BC₃²²⁺ as two crossed pairs: a lower bound from the local energy, built term by term

An electron moves around these fixed nuclei, with positions (x, y, z) in bohr:
  1: charge 5 at (0.112, 0, 0.134)
  2: charge 6 at (0.012, 0.1, −0.106)
  3: charge 6 at (0.012, −0.1, −0.106)
  4: charge 6 at (−0.088, 0, 0.134)
E is the ground-state energy. In atomic units, without the constant repulsion between the nuclei, H = −∇²/2 + V, where V is the sum over the nuclei of −(charge)/(distance from the nucleus). Write Δ for ∇².
A variational calculation with many Gaussians gives E ≈ −96.7 (computed). The task is to prove a lower bound without a basis set.

Terms that are alike share a coefficient, and are written as sums:
  Σ is over all the nuclei
  Σ_A is over nucleus 1
  Σ_B is over nuclei 2 and 3
  Σ_C is over nucleus 4
  Σ_K is over the pair (1, 4), 0.20 apart
  Σ_L is over the pair (2, 3), 0.20 apart
  Σ_M is over the pairs (1, 2) and (1, 3), 0.28 apart
  Σ_N is over the pairs (2, 4) and (3, 4), 0.28 apart
  Σ_T is over the triple (1, 2, 3)
  Σ_U is over the triples (1, 2, 4) and (1, 3, 4)
Inside a sum, a, b and d are the electron's distances from the first, second and third nucleus. So |∇a| = 1 and Δa = 2/a, and c = ∇a·∇b is the cosine of the angle between the directions to the two nuclei. Also r² = x² + y² + z².

The local energy of φ = exp(−S) is
  W = Hφ/φ = V + ΔS/2 − |∇S|²/2.
For any state ψ, integration by parts gives ⟨ψ|H − W|ψ⟩ = ∫|∇ψ − ψ∇φ/φ|²/2 ≥ 0, so E ≥ inf W (Barta's inequality). Here S must be finite inside the region. It may have cusps, but no kink across a surface, which would add a delta function to W. W is concave in the coefficients of S, so optimizing them is a convex problem with one constraint for each configuration, and only a few constraints are active. Adding a multiple of f to S changes W at the rate Δf/2 − ∇S·∇f. It can raise the best bound by at most its coefficient times the sum of these rates, weighted by the active constraints' Lagrange multipliers. Limits are for ε → 0⁺. Where W diverges, the constraint is that its leading coefficient is not negative, and the rates are those of that coefficient. The rates use the printed coefficients. Multipliers and optimized values are only computed. The multipliers add up to 1, apart from those where W diverges, and negligible ones are left out. “Proved” means that W ≥ the bound was verified for all configurations by interval arithmetic on boxes, with 1/r as a coordinate far away, and with each pole bounded through its coefficient. Proved bounds are rounded down, and the gaps and their percentages come from the bounds and E as printed.

Start with S = α Σ_A(a) + β Σ_B(a) + γ Σ_C(a), a product of orbitals on all the nuclei. W's poles at the nuclei must not be negative, so α ≥ 5, β ≥ 6 and γ ≥ 6. But far away all the ∇a are parallel, so |∇S|² tends to at least 529, and the best bound is only −529/2. S needs each cusp only near its own nucleus.

Each new term comes from a scan of simple ones, with additive constants sized from the variational calculation. Every candidate in turn is added, with all the coefficients roughly optimized, and one is picked by how close its bound comes to the computed E, with a penalty for a long formula. The other candidates shown are sampled afterwards, favouring those that gain, but leaving out any that beat it or nearly tie. Pairs of the candidates shown are tried too, though some may be skipped. A pair is kept only if it looks clearly better than those tried that include the term picked and have no tiny coefficient. The search also tries dropping a term that it added earlier, or changing any additive constant in it. These tries are reported only when they are adopted.

Round 1. About 330 candidates are tried for a term δf, including these:
  f = Σ_M(1/(a + b)), Δf = Σ_M(−2/(a(a + b)²) − 2/(b(a + b)²) + 4(1 + c)/(a + b)³).
  f = Σ_M(a/(a + b)), Δf = Σ_M(2/(a(a + b)) − 2(2 + c)/(a + b)² − 2a/(b(a + b)²) + 4a(1 + c)/(a + b)³).
  f = ln(0.7 Σ_A(exp(−6a)) + Σ_B(exp(−6a)) + Σ_C(exp(−6a))).
  f = Σ_T(abd/(a + b + d)²).
  f = Σ_K(ln(0.1 + (a − b)²)), Δf = Σ_K(4(a − b)/(a(0.1 + (a − b)²)) − 4(a − b)/(b(0.1 + (a − b)²)) + 4(1 − c)/(0.1 + (a − b)²) + 8(a − b)²(c − 1)/(0.1 + (a − b)²)²).
  f = ln(30 Σ_A(exp(−6a)) + Σ_B(exp(−6a)) + Σ_C(exp(−6a))).
With all the coefficients optimized again:
  f | best δ | bound
  Σ_M(1/(a + b)) | −0.059 | −211.2
  Σ_M(a/(a + b)) | no gain (meaning under about 1% of what is left to gain)
  ln(0.7 Σ_A(exp(−6a)) + Σ_B(exp(−6a)) + Σ_C(exp(−6a))) | −1.5 | −99.3
  Σ_T(abd/(a + b + d)²) | 30 | −128.8
  Σ_K(ln(0.1 + (a − b)²)) | −1.0 | −179.5
  ln(30 Σ_A(exp(−6a)) + Σ_B(exp(−6a)) + Σ_C(exp(−6a))) | −6.8 | −125.6
Keep ln(0.7 Σ_A(exp(−6a)) + Σ_B(exp(−6a)) + Σ_C(exp(−6a))), so that S = α Σ_A(a) + β Σ_B(a) + γ Σ_C(a) + δ ln(0.7 Σ_A(exp(−6a)) + Σ_B(exp(−6a)) + Σ_C(exp(−6a))).
With δ = −1.5, γ = 0.6, β = 0.77 and α = 0.7, E ≥ −99.5 is proved, which leaves a gap of 2.8 to the computed E.

Round 2. About 290 candidates are tried for a term ηf, including these:
  f = Σ_U(abd/(a + b + d)³).
  f = Σ_A(1/(0.03 + a²)), Δf = Σ_A(8a²/(0.03 + a²)³ − 6/(0.03 + a²)²).
  f = √(0.1 + r²), Δf = 3/√(0.1 + r²) − r²/((0.1 + r²)√(0.1 + r²)).
  f = Σ_B(√(0.03 + a²)), Δf = Σ_B(3/√(0.03 + a²) − a²/((0.03 + a²)√(0.03 + a²))).
  f = ln(0.03 Σ_A(exp(−3a)) + Σ_B(exp(−3a)) + Σ_C(exp(−3a))).
  f = Σ_B(a²/(0.2 + a)), Δf = Σ_B(6/(0.2 + a) − 6a/(0.2 + a)² + 2a²/(0.2 + a)³).
With all the coefficients optimized again:
  f | best η | bound
  Σ_U(abd/(a + b + d)³) | −0.26 | −99.32
  Σ_A(1/(0.03 + a²)) | −0.0011 | −99.17
  √(0.1 + r²) | 2.9 | −98.54
  Σ_B(√(0.03 + a²)) | 0.53 | −98.95
  ln(0.03 Σ_A(exp(−3a)) + Σ_B(exp(−3a)) + Σ_C(exp(−3a))) | 0.15 | −99.18
  Σ_B(a²/(0.2 + a)) | 0.60 | −99.00
Keep √(0.1 + r²), so that S = α Σ_A(a) + β Σ_B(a) + γ Σ_C(a) + δ ln(0.7 Σ_A(exp(−6a)) + Σ_B(exp(−6a)) + Σ_C(exp(−6a))) + η√(0.1 + r²).
With η = 3, δ = −1.65, γ = −0.14, β = 0.014 and α = 0.28, E ≥ −98.58 is proved, which leaves a gap of 1.9.
At the optimum, the active constraints are:
  (1) (0.089, 0.002, 0.234), 0.10 from nucleus 1: multiplier 0.426
  (2) (−0.03, 0, −0.04), 0.13 from nuclei 2 and 3: multiplier 0.37
  (3) (0.002, 0.099, −0.175), 0.070 from nucleus 2: multiplier 0.16
  (4) (−0.02, 0, −0.17), 0.12 from nuclei 2 and 3: multiplier 0.04
  (5) (−0.11, 0, 0.19), 0.060 from nucleus 4: multiplier 0.004

Round 3. About 280 candidates are tried for a term ζf, including these:
  f = Σ_M(b/(0.5 + a)), Δf = Σ_M(2/(b(0.5 + a)) − 2b/(a(0.5 + a)²) − 2c/(0.5 + a)² + 2b/(0.5 + a)³).
  f = ln(Σ(1/(0.1 + a²))), for which, with m for the sum, ∇m = Σ((−2a/(0.1 + a²)²)∇a), Δm = Σ(8a²/(0.1 + a²)³ − 6/(0.1 + a²)²) and Δf = Δm/m − |∇m|²/m².
  f = Σ_M((a − b)²), Δf = Σ_M(12 − 4a/b − 4b/a − 4c).
  f = ln(Σ(1/(0.3 + a)⁴)), for which, with m for the sum, ∇m = Σ((−4/(0.3 + a)⁵)∇a), Δm = Σ(20/(0.3 + a)⁶ − 8/(a(0.3 + a)⁵)) and Δf = Δm/m − |∇m|²/m².
  f = Σ_L(1/(0.03 + ab)), Δf = Σ_L(−2a/(b(0.03 + ab)²) − 2b/(a(0.03 + ab)²) − 2c/(0.03 + ab)² + 2a²/(0.03 + ab)³ + 2b²/(0.03 + ab)³ + 4abc/(0.03 + ab)³).
  f = Σ_K((a − b)²), Δf = Σ_K(12 − 4a/b − 4b/a − 4c).
With all the coefficients optimized again:
  f | rates at (1), (2), (3), (4), (5) | weighted sum | best ζ | bound
  Σ_M(b/(0.5 + a)) | −27, 20, 4.6, 9.0, −17 | −3.1 | −0.040 | −98.49
  ln(Σ(1/(0.1 + a²))) | 7.2, −16, 4.2, −2.5, 6.0 | −2.3 | −0.32 | −97.91
  Σ_M((a − b)²) | −7.7, 3.0, −6.9, −5.4, 0.010 | −3.5 | −0.081 | −98.42
  ln(Σ(1/(0.3 + a)⁴)) | 29, −9.5, −3.4, 12, −15 | 8.7 | 0.084 | −98.03
  Σ_L(1/(0.03 + ab)) | 280, −490, 60, −48, 350 | −53 | −0.0011 | −98.51
  Σ_K((a − b)²) | 0.79, 0.64, 0.34, 0.33, −2.3 | 0.63 | 0.15 | −98.49
Keep ln(Σ(1/(0.1 + a²))), so that S = α Σ_A(a) + β Σ_B(a) + γ Σ_C(a) + δ ln(0.7 Σ_A(exp(−6a)) + Σ_B(exp(−6a)) + Σ_C(exp(−6a))) + η√(0.1 + r²) + ζ ln(Σ(1/(0.1 + a²))).
With ζ = −0.3, η = 2.1, δ = −1.63, γ = −0.1, β = 0.03 and α = 0.18, E ≥ −97.94 is proved, which leaves a gap of 1.2.
At the optimum, the active constraints are:
  (1) (0.04, 0.16, 0.18), 0.18 from nucleus 1: multiplier 0.49
  (2) (0.01, 0, 0.01), 0.15 from nuclei 2 and 3: multiplier 0.33
  (3) (0.01, 0.12, −0.14), 0.039 from nucleus 2: multiplier 0.15
  (4) (−0.11, 0, 0.16), 0.034 from nucleus 4: multiplier 0.02
  (5) (−0.13, 0, −0.12), 0.17 from nuclei 2 and 3: multiplier 0.01

Round 4. About 280 candidates are tried for a term κf, including these:
  f = y²/(0.01 + r²)², Δf = 2/(0.01 + r²)² − 28y²/(0.01 + r²)³ + 24r²y²/(0.01 + r²)⁴.
  f = ln(Σ_A(exp(−6a)) + Σ_B(exp(−6a)) + 0.2 Σ_C(exp(−6a))).
  f = y²/(0.03 + r²)², Δf = 2/(0.03 + r²)² − 28y²/(0.03 + r²)³ + 24r²y²/(0.03 + r²)⁴.
  f = Σ_C(1/(0.03 + a²)), Δf = Σ_C(8a²/(0.03 + a²)³ − 6/(0.03 + a²)²).
  f = ln(0.5 Σ_A(exp(−12a)) + Σ_B(exp(−12a)) + Σ_C(exp(−12a))).
With all the coefficients optimized again:
  f | rates at (1), (2), (3), (4), (5) | weighted sum | best κ | bound
  y²/(0.01 + r²)² | 130, 9600, 210, 440, 590 | 3300 | 0.000027 | −97.84
  ln(Σ_A(exp(−6a)) + Σ_B(exp(−6a)) + 0.2 Σ_C(exp(−6a))) | 27.5, −21.2, −43.3, 4.72, 17.3 | 0.25 | no gain
  y²/(0.03 + r²)² | −66, 1100, −140, 220, 270 | 320 | 0.00041 | −97.79
  Σ_C(1/(0.03 + a²)) | 520, −430, 370, −2200, 280 | 130 | 0.00033 | −97.88
  ln(0.5 Σ_A(exp(−12a)) + Σ_B(exp(−12a)) + Σ_C(exp(−12a))) | 66, −5.5, −140, −190, 47 | 6.2 | 0.091 | −97.63
Keep ln(0.5 Σ_A(exp(−12a)) + Σ_B(exp(−12a)) + Σ_C(exp(−12a))), so that S = α Σ_A(a) + β Σ_B(a) + γ Σ_C(a) + δ ln(0.7 Σ_A(exp(−6a)) + Σ_B(exp(−6a)) + Σ_C(exp(−6a))) + η√(0.1 + r²) + ζ ln(Σ(1/(0.1 + a²))) + κ ln(0.5 Σ_A(exp(−12a)) + Σ_B(exp(−12a)) + Σ_C(exp(−12a))).
With κ = 0.09, ζ = −0.4, η = 1.9, δ = −1.95, γ = −0.36, β = −0.22 and α = −0.05, E ≥ −97.67 is proved, which leaves a gap of 0.97.
At the optimum, the active constraints are:
  (1) (−0.044, 0.18, 0.193), 0.19 from nucleus 4: multiplier 0.38
  (2) (0.01, 0, −0.02), 0.13 from nuclei 2 and 3: multiplier 0.34
  (3) (0.139, 0, 0.175), 0.049 from nucleus 1: multiplier 0.1
  (4) (−0.047, 0.109, −0.126), 0.063 from nucleus 2: multiplier 0.1
  (5) (−0.03, 0.114, −0.132), 0.051 from nucleus 2: multiplier 0.06
  (6) (−0.11, 0, 0.16), 0.034 from nucleus 4: multiplier 0.02

Round 5. About 270 candidates are tried for a term νf, including these:
  f = 1/(0.03 + r²), Δf = 8r²/(0.03 + r²)³ − 6/(0.03 + r²)².
  f = ln(0.03 Σ_A(exp(−8a)) + Σ_B(exp(−8a)) + Σ_C(exp(−8a))).
  f = Σ_U(ln(a + b + d)).
  f = x²/(0.03 + r²)², Δf = 2/(0.03 + r²)² − 28x²/(0.03 + r²)³ + 24r²x²/(0.03 + r²)⁴.
  f = Σ_N(ab/(0.05 + a + b)), Δf = Σ_N(2a/(b(0.05 + a + b)) + 2b/(a(0.05 + a + b)) + 2c/(0.05 + a + b) − 2a(2 + c)/(0.05 + a + b)² − 2b(2 + c)/(0.05 + a + b)² + 4ab(1 + c)/(0.05 + a + b)³).
One more from the sample is left out, because its weighted sum of rates is unreliable.
With all the coefficients optimized again:
  f | rates at (1), (2), (3), (4), (5), (6) | weighted sum | best ν | bound
  1/(0.03 + r²) | 520, −3200, 680, 530, 590, 750 | −720 | −0.00050 | −97.45
  ln(0.03 Σ_A(exp(−8a)) + Σ_B(exp(−8a)) + Σ_C(exp(−8a))) | 45, −26, 44, −26, −45, −110 | 5.2 | 0.011 | −97.60
  Σ_U(ln(a + b + d)) | −49, 70, −25, −24, −25, 5.9 | −1.1 | no gain
  x²/(0.03 + r²)² | 94, 1000, −33, 86, 170, −94 | 390 | 0.00032 | −97.54
  Σ_N(ab/(0.05 + a + b)) | −5.9, 2.5, −6.0, 1.5, 3.3, 24 | −1.2 | −0.049 | −97.59
Keep 1/(0.03 + r²), so that S = α Σ_A(a) + β Σ_B(a) + γ Σ_C(a) + δ ln(0.7 Σ_A(exp(−6a)) + Σ_B(exp(−6a)) + Σ_C(exp(−6a))) + η√(0.1 + r²) + ζ ln(Σ(1/(0.1 + a²))) + κ ln(0.5 Σ_A(exp(−12a)) + Σ_B(exp(−12a)) + Σ_C(exp(−12a))) + ν/(0.03 + r²).
With ν = −0.0005, κ = 0.08, ζ = −0.34, η = 2.5, δ = −1.955, γ = −0.46, β = −0.352 and α = −0.15, E ≥ −97.49 is proved, which leaves a gap of 0.79.

In all, S = −0.15 Σ_A(a) − 0.352 Σ_B(a) − 0.46 Σ_C(a) − 1.955 ln(0.7 Σ_A(exp(−6a)) + Σ_B(exp(−6a)) + Σ_C(exp(−6a))) + 2.5√(0.1 + r²) − 0.34 ln(Σ(1/(0.1 + a²))) + 0.08 ln(0.5 Σ_A(exp(−12a)) + Σ_B(exp(−12a)) + Σ_C(exp(−12a))) − 0.0005/(0.03 + r²)
gives E ≥ −97.49. The gap is 0.82% of the binding energy, −E.